A lower bound worked in full for disilene (H₂SiSiH₂), (4e, 4o)

The model geometry is C2h, with these bond lengths in Å: Si1–Si2 2.15; Si1–H1, Si1–H2, Si2–H3, Si2–H4 1.49. Angle: H1–Si1–Si2 120°. Dihedrals: H1–Si1–Si2–H3 31°, H2–Si1–Si2–H3 180°. H is the Coulomb Hamiltonian of 4 electrons in the 4 natural orbitals of a ¹Ag CASSCF/def2-SVP solution, with 14 inner orbitals (5 ag, 2 bg, 2 au, 5 bu) kept full.

Orbitals (C2h labels; main atomic weights):
1 (ag): σ(Si1–Si2); Si 3p 64%, Si 3s 30%
2 (bu): π(Si1–Si2); Si 3p 93%
3 (ag): π*(Si1–Si2); Si 3p 93%
4 (bu): σ*(Si1–Si2); Si 3s 49%, Si 3p 38%

With E_pq = Σ_σ a†_pσ a_qσ, and leaving out the constant energy of the nuclei and inner orbitals, H = Σ h_pq E_pq + ½ Σ (pq|rs)(E_pq E_rs − δ_qr E_ps). The integrals below, rounded to whole millihartrees (mEh), define this finite model, whose lower bounds say nothing about the continuum. Those not related to them by permutation symmetry are zero.
h₁₁ = −1641, h₂₂ = −1215, h₃₃ = −1047, h₄₄ = −1011, h₁₃ = 44, h₂₄ = −53
(11|11) = 484, (22|22) = 306, (33|33) = 315, (44|44) = 393, (11|22) = 334, (11|33) = 317, (11|44) = 417, (22|33) = 303, (22|44) = 319, (33|44) = 314
(12|12) = 44, (13|13) = 17, (14|14) = 79, (23|23) = 94, (24|24) = 27, (34|34) = 34
(11|13) = −28, (11|24) = 21, (12|14) = 11, (12|23) = 27, (12|34) = 33, (13|22) = 3, (13|24) = 16, (13|33) = 5, (13|44) = −19, (14|23) = 60, (14|34) = −5, (22|24) = 23, (23|34) = 16, (24|33) = 23, (24|44) = 15

Enclose its lowest singlet energy E by a trial state and a certificate short enough to check.

Energy bounds are rounded outwards (lower ones down, upper ones up), and floors on eigenvalues and the certificate's constant are rounded down. Gaps come from the printed energies.

The determinant Φ with occupations |2200⟩ has E₀ = 2h₁₁ + 2h₂₂ + (11|11) + (22|22) + 4(11|22) − 2(12|12) = −3674. These orthogonal functions have its spin:
E₃₂²Φ/2, with coupling to Φ (23|23) = 94, lies −2h₂₂ + 2h₃₃ − (22|22) + (33|33) − 4(11|22) + 4(11|33) + 2(12|12) − 2(13|13) = 331 above it
E₃₂E₄₁Φ, with squared norm 4 and coupling to Φ −2(13|24) + 4(14|23) = 208
E₄₁²Φ/2, with coupling to Φ (14|14) = 79
E₃₁²E₄₂²Φ/4, with coupling to Φ 0
On Φ and these, H − E₀ has the lower triangle [0; 94, 331; 208, 174, 3504; 79, 0, 174, 1143; 0, 79, 208, 94, 1454]. The coefficients 1, −0.24, −0.04, −0.06, 0.02 give E ≤ −3674 − 39.0124/1.068 ≤ −3710.52. Full CI, which is numerically exact, gives E ≤ −3713.905, so the correlation energy E₀ − E is 39.905 mEh.

On 4 electrons, H is a sum over pairs of K = (h + h′)/3 + v, where h and h′ act on the pair's two electrons and v is their repulsion. A singlet has on average 3 singlet and 3 triplet pairs. Each costs at least K's lowest eigenvalue for its spin (the D condition). The normalized pair 11 has 2×(−1641)/3 + 484 = −610.0, and 12 has (−1641 − 1215)/3 + 334 ± 44. Here are K's blocks, as rounded lower triangles, each with a floor on its eigenvalues that was proved by exact elimination.
Singlet 11, 13, 22, 24, 33, 44: [−610.0; −18.9, −562.0; 44.0, 38.2, −504.0; 15.6, 93.0, 7.5, −396.0; 17.0, 27.8, 94.0, 22.6, −383.0; 79.0, −7.1, 27.0, −3.8, 34.0, −281.0] ≥ −657.5
Singlet 12, 14, 23, 34: [−574.0; 14.3, −388.0; 44.7, 49.0, −357.0; 76.0, −9.3, 21.3, −338.0] ≥ −602.4
Triplet 12, 14, 23, 34: [−662.0; −7.7, −546.0; 9.3, 17.0, −545.0; −44.0, 0.7, 10.7, −406.0] ≥ −671.0
Triplet 13, 24: [−596.0; −27.0, −450.0] ≥ −600.9
So E ≥ −3×657.5 − 3×671.0 = −3985.5, a gap of 681% of the correlation energy.

Holes give the Q condition. The full shell has the Fock elements F₁₁ = −1641 + 484 + 2×334 − 44 + 2×317 − 17 + 2×417 − 79 = 839, F₂₂ = −1215 + 306 + 2×334 − 44 + 2×303 − 94 + 2×319 − 27 = 838, F₃₃ = −1047 + 315 + 2×317 − 17 + 2×303 − 94 + 2×314 − 34 = 991, F₄₄ = −1011 + 393 + 2×417 − 79 + 2×319 − 27 + 2×314 − 34 = 1342, F₁₃ = −33 and F₂₄ = 46, and the energy tr(h + F) = −904. Its 4 holes have −F for h and the same repulsion, and form 3 singlet and 3 triplet pairs.
Singlet 11, 13, 22, 24, 33, 44: [−75.3; −24.0, −276.0; 44.0, 38.2, −252.7; 15.6, 93.0, 10.8, −380.7; 17.0, 22.6, 94.0, 22.6, −345.7; 79.0, −7.1, 27.0, −0.5, 34.0, −501.7] ≥ −521.7
Singlet 12, 14, 23, 34: [−181.0; 16.7, −231.0; 41.0, 49.0, −212.7; 76.0, −13.0, 23.7, −429.7] ≥ −453.5
Triplet 12, 14, 23, 34: [−269.0; −5.3, −389.0; 13.0, 17.0, −400.7; −44.0, −3.0, 8.3, −497.7] ≥ −507.2
Triplet 13, 24: [−310.0; −27.0, −434.7] ≥ −440.3
So E ≥ −904 − 3×521.7 − 3×507.2 = −3990.7, a gap of 694%.

Subtracting squares first does better. Let γ_pq = ⟨E_pq⟩ and Γ_pq,rs = Σ_στ ⟨a†_pσ a†_qτ a_sτ a_rσ⟩ = Γ_qp,sr = Γ_rs,pq in a real state, so that ⟨H⟩ = Σ h_pq γ_pq + ½ Σ (pr|qs) Γ_pq,rs. ‖B‖² is ⟨B†B⟩ summed over any spin components, P†_pq = a†_p↑a†_q↓ + a†_q↑a†_p↓ (one term if p = q), and σ_pq = a†_p σ a_q with Pauli's matrices.
s₁ = ‖E₁₂ + 0.43E₄₃‖² = γ₂₂ + 0.1849γ₃₃ + Γ₁₂,₂₁ + 0.1849Γ₃₄,₄₃ + 0.86Γ₁₃,₂₄
s₂ = ‖E₁₄ + 0.37E₂₃ + 0.21E₃₂ + 0.11E₄₁‖² = 0.0121γ₁₁ + 0.0441γ₂₂ + 0.1369γ₃₃ + γ₄₄ + 1.0121Γ₁₄,₄₁ + 0.181Γ₂₃,₃₂ + 0.22Γ₁₁,₄₄ + 0.5014Γ₁₂,₄₃ + 0.7862Γ₁₃,₄₂ + 0.1554Γ₂₂,₃₃
s₃ = ‖P†₁₁ + 0.63P†₂₂ + 0.16P†₃₃ + 0.12P†₄₄‖² = 1.4369 − γ₁₁ − 0.3969γ₂₂ − 0.0256γ₃₃ − 0.0144γ₄₄ + 0.5Γ₁₁,₁₁ + 0.19845Γ₂₂,₂₂ + 0.0128Γ₃₃,₃₃ + 0.0072Γ₄₄,₄₄ + 0.63Γ₁₁,₂₂ + 0.16Γ₁₁,₃₃ + 0.12Γ₁₁,₄₄ + 0.1008Γ₂₂,₃₃ + 0.0756Γ₂₂,₄₄ + 0.0192Γ₃₃,₄₄
s₄ = ‖σ₁₁ + 0.55σ₂₂ − 0.08σ₂₄‖² = 3γ₁₁ + 0.9075γ₂₂ + 0.0192γ₄₄ − 0.264γ₂₄ − 3Γ₁₁,₁₁ − 1.1Γ₁₂,₁₂ − 2.2Γ₁₂,₂₁ − 0.9075Γ₂₂,₂₂ − 0.0128Γ₂₄,₂₄ − 0.0064Γ₂₄,₄₂ + 0.16Γ₁₂,₁₄ + 0.32Γ₁₂,₄₁ + 0.264Γ₂₂,₂₄
s₅ = ‖P†₂₂ + 0.59P†₁₃ − 0.56P†₁₁ + 0.24P†₃₃‖² = 2.0674 − 0.6617γ₁₁ − γ₂₂ − 0.4057γ₃₃ + 0.3776γ₁₃ + 0.1568Γ₁₁,₁₁ + 0.3481Γ₁₃,₁₃ + 0.3481Γ₁₃,₃₁ + 0.5Γ₂₂,₂₂ + 0.0288Γ₃₃,₃₃ − 0.6608Γ₁₁,₁₃ − 0.56Γ₁₁,₂₂ − 0.1344Γ₁₁,₃₃ + 1.18Γ₁₃,₂₂ + 0.2832Γ₁₃,₃₃ + 0.24Γ₂₂,₃₃
s₆ = ‖P†₂₂ − 0.66P†₁₁ + 0.22P†₃₃ + 0.01P†₄₄‖² = 1.4841 − 0.4356γ₁₁ − γ₂₂ − 0.0484γ₃₃ − 0.0001γ₄₄ + 0.2178Γ₁₁,₁₁ + 0.5Γ₂₂,₂₂ + 0.0242Γ₃₃,₃₃ + 0.00005Γ₄₄,₄₄ − 0.66Γ₁₁,₂₂ − 0.1452Γ₁₁,₃₃ − 0.0066Γ₁₁,₄₄ + 0.22Γ₂₂,₃₃ + 0.01Γ₂₂,₄₄ + 0.0022Γ₃₃,₄₄
s₇ = ‖P†₁₂ + 0.37P†₂₃ + 0.14P†₃₄ + 0.06P†₁₄‖² = 2.3202 − 1.0036γ₁₁ − 1.1369γ₂₂ − 0.1565γ₃₃ − 0.0232γ₄₄ − 0.7568γ₁₃ − 0.2236γ₂₄ + Γ₁₂,₁₂ + Γ₁₂,₂₁ + 0.0036Γ₁₄,₁₄ + 0.0036Γ₁₄,₄₁ + 0.1369Γ₂₃,₂₃ + 0.1369Γ₂₃,₃₂ + 0.0196Γ₃₄,₃₄ + 0.0196Γ₃₄,₄₃ + 0.12Γ₁₂,₁₄ + 0.74Γ₁₂,₂₃ + 0.74Γ₁₂,₃₂ + 0.28Γ₁₂,₃₄ + 0.12Γ₁₂,₄₁ + 0.28Γ₁₂,₄₃ + 0.0444Γ₁₄,₂₃ + 0.0444Γ₁₄,₃₂ + 0.0168Γ₁₄,₃₄ + 0.0168Γ₁₄,₄₃ + 0.1036Γ₂₃,₃₄ + 0.1036Γ₂₃,₄₃
s₈ = ‖P†₁₁ + 0.08P†₄₄ + 0.05P†₂₄‖² = 1.0114 − γ₁₁ − 0.0025γ₂₂ − 0.0089γ₄₄ − 0.008γ₂₄ + 0.5Γ₁₁,₁₁ + 0.0025Γ₂₄,₂₄ + 0.0025Γ₂₄,₄₂ + 0.0032Γ₄₄,₄₄ + 0.1Γ₁₁,₂₄ + 0.08Γ₁₁,₄₄ + 0.008Γ₂₄,₄₄
s₉ = ‖P†₁₃ + 0.67P†₁₁ − 0.21P†₂₂‖² = 2.493 − 1.4489γ₁₁ − 0.0441γ₂₂ − γ₃₃ − 1.34γ₁₃ + 0.22445Γ₁₁,₁₁ + Γ₁₃,₁₃ + Γ₁₃,₃₁ + 0.02205Γ₂₂,₂₂ + 1.34Γ₁₁,₁₃ − 0.1407Γ₁₁,₂₂ − 0.42Γ₁₃,₂₂
s₁₀ = ‖E₂₃ − 0.42E₁₄ + 0.17E₃₂ + 0.08E₄₁‖² = 0.0064γ₁₁ + 0.0289γ₂₂ + γ₃₃ + 0.1764γ₄₄ + 0.1828Γ₁₄,₄₁ + 1.0289Γ₂₃,₃₂ − 0.0672Γ₁₁,₄₄ + 0.0172Γ₁₂,₄₃ − 0.8128Γ₁₃,₄₂ + 0.34Γ₂₂,₃₃

In ⟨H⟩ − 77.2s₁ − 166s₂ − 145s₃ − 38.5s₄ − 43s₅ − 35s₆ − 70s₇ − 192.3s₈ − 16.2s₉ − 8s₁₀, these coefficients change:
constant: −1.4369×145 − 2.0674×43 − 1.4841×35 − 2.3202×70 − 1.0114×192.3 − 2.493×16.2 ≥ −746.49
γ₁₁: −1641 − 0.0121×166 + 145 − 3×38.5 + 0.6617×43 + 0.4356×35 + 1.0036×70 + 192.3 + 1.4489×16.2 − 0.0064×8 ≈ −1283.84
γ₂₂: −1215 − 77.2 − 0.0441×166 + 0.3969×145 − 0.9075×38.5 + 43 + 35 + 1.1369×70 + 0.0025×192.3 + 0.0441×16.2 − 0.0289×8 ≈ −1118.36
γ₃₃: −1047 − 0.1849×77.2 − 0.1369×166 + 0.0256×145 + 0.4057×43 + 0.0484×35 + 0.1565×70 + 16.2 − 8 ≈ −1041.99
γ₄₄: −1011 − 166 + 0.0144×145 − 0.0192×38.5 + 0.0001×35 + 0.0232×70 + 0.0089×192.3 − 0.1764×8 ≈ −1173.72
γ₁₃: 88 − 0.3776×43 + 0.7568×70 + 1.34×16.2 ≈ 146.45
γ₂₄: −106 + 0.264×38.5 + 0.2236×70 + 0.008×192.3 ≈ −78.65
Γ₁₁,₁₁: 242 − 0.5×145 + 3×38.5 − 0.1568×43 − 0.2178×35 − 0.5×192.3 − 0.22445×16.2 ≈ 170.85
Γ₁₂,₁₂: 334 + 1.1×38.5 − 70 = 306.35
Γ₁₂,₂₁: 44 − 77.2 + 2.2×38.5 − 70 = −18.5
Γ₁₃,₁₃: 317 − 0.3481×43 − 16.2 ≈ 285.83
Γ₁₃,₃₁: 17 − 0.3481×43 − 16.2 ≈ −14.17
Γ₁₄,₁₄: 417 − 0.0036×70 ≈ 416.75
Γ₁₄,₄₁: 79 − 1.0121×166 − 0.0036×70 − 0.1828×8 ≈ −90.72
Γ₂₂,₂₂: 153 − 0.19845×145 + 0.9075×38.5 − 0.5×43 − 0.5×35 − 0.02205×16.2 ≈ 119.81
Γ₂₃,₂₃: 303 − 0.1369×70 ≈ 293.42
Γ₂₃,₃₂: 94 − 0.181×166 − 0.1369×70 − 1.0289×8 ≈ 46.14
Γ₂₄,₂₄: 319 + 0.0128×38.5 − 0.0025×192.3 ≈ 319.01
Γ₂₄,₄₂: 27 + 0.0064×38.5 − 0.0025×192.3 ≈ 26.77
Γ₃₃,₃₃: 157.5 − 0.0128×145 − 0.0288×43 − 0.0242×35 ≈ 153.56
Γ₃₄,₃₄: 314 − 0.0196×70 ≈ 312.63
Γ₃₄,₄₃: 34 − 0.1849×77.2 − 0.0196×70 ≈ 18.35
Γ₄₄,₄₄: 196.5 − 0.0072×145 − 0.00005×35 − 0.0032×192.3 ≈ 194.84
Γ₁₁,₁₃: −56 + 0.6608×43 − 1.34×16.2 ≈ −49.29
Γ₁₁,₂₂: 44 − 0.63×145 + 0.56×43 + 0.66×35 + 0.1407×16.2 ≈ 2.11
Γ₁₁,₂₄: 22 − 0.1×192.3 = 2.77
Γ₁₁,₃₃: 17 − 0.16×145 + 0.1344×43 + 0.1452×35 ≈ 4.66
Γ₁₁,₄₄: 79 − 0.22×166 − 0.12×145 + 0.0066×35 − 0.08×192.3 + 0.0672×8 ≈ 10.46
Γ₁₂,₁₄: 42 − 0.16×38.5 − 0.12×70 = 27.44
Γ₁₂,₂₃: 54 − 0.74×70 = 2.2
Γ₁₂,₃₂: 6 − 0.74×70 = −45.8
Γ₁₂,₃₄: 32 − 0.28×70 = 12.4
Γ₁₂,₄₁: 22 − 0.32×38.5 − 0.12×70 = 1.28
Γ₁₂,₄₃: 120 − 0.5014×166 − 0.28×70 − 0.0172×8 = 17.03
Γ₁₃,₂₂: 54 − 1.18×43 + 0.42×16.2 ≈ 10.06
Γ₁₃,₂₄: 66 − 0.86×77.2 ≈ −0.39
Γ₁₃,₃₃: 10 − 0.2832×43 ≈ −2.18
Γ₁₃,₄₂: 120 − 0.7862×166 + 0.8128×8 ≈ −4.01
Γ₁₄,₂₃: 66 − 0.0444×70 ≈ 62.89
Γ₁₄,₃₂: 32 − 0.0444×70 ≈ 28.89
Γ₁₄,₃₄: −38 − 0.0168×70 ≈ −39.18
Γ₁₄,₄₃: −10 − 0.0168×70 ≈ −11.18
Γ₂₂,₂₄: 46 − 0.264×38.5 ≈ 35.84
Γ₂₂,₃₃: 94 − 0.1554×166 − 0.1008×145 − 0.24×43 − 0.22×35 − 0.34×8 ≈ 32.85
Γ₂₂,₄₄: 27 − 0.0756×145 − 0.01×35 ≈ 15.69
Γ₂₃,₃₄: 32 − 0.1036×70 ≈ 24.75
Γ₂₃,₄₃: 46 − 0.1036×70 ≈ 38.75
Γ₂₄,₄₄: 30 − 0.008×192.3 ≈ 28.46
Γ₃₃,₄₄: 34 − 0.0192×145 − 0.0022×35 ≈ 31.14
Sharing each, unrounded, among its equal moments gives new integrals, and a new K.
Singlet 11, 13, 22, 24, 33, 44: [−514.19; −0.34, −503.61; 2.11, 7.12, −505.96; 1.96, −2.20, 6.80, −418.25; 4.66, 32.98, 32.85, 22.63, −387.55; 10.46, −7.07, 15.69, 1.59, 31.14, −392.80] ≥ −515.33
Singlet 12, 14, 23, 34: [−512.88; 1.25, −493.16; 2.61, 45.89, −380.56; 14.72, −0.77, 18.64, −407.59] ≥ −515.20
Triplet 12, 14, 23, 34: [−475.88; −0.03, −311.72; −0.41, 17.00, −472.84; −2.32, 10.41, 6.11, −444.30] ≥ −476.06
Triplet 13, 24: [−475.28; 1.81, −471.78] ≥ −476.05
So E ≥ −746.49 − 3×515.33 − 3×476.06 = −3720.66, a gap of 17%, and with the short trial state −3720.66 ≤ E ≤ −3710.52.

What each square buys, with the weights optimized afresh each time:
square | E ≥ with those up to it | E ≥ with all but it
s₁ | −3905.3 | −3774.0
s₂ | −3862.3 | −3783.4
s₃ | −3807.3 | −3827.9
s₄ | −3789.4 | −3785.8
s₅ | −3748.8 | −3737.7
s₆ | −3746.3 | −3731.2
s₇ | −3733.6 | −3745.1
s₈ | −3727.2 | −3730.7
s₉ | −3720.3 | −3727.2
s₁₀ | −3720.0 | −3720.3

A semidefinite program over all squares of aa, a†a† and a†a (DQG) certifies −3715.087 (a gap of 3.0%, in 0.02 s). Adding T1 and T2′, the sums of two squares of cubic operators whose three-electron terms cancel, gives −3713.906 (exact but for rounding).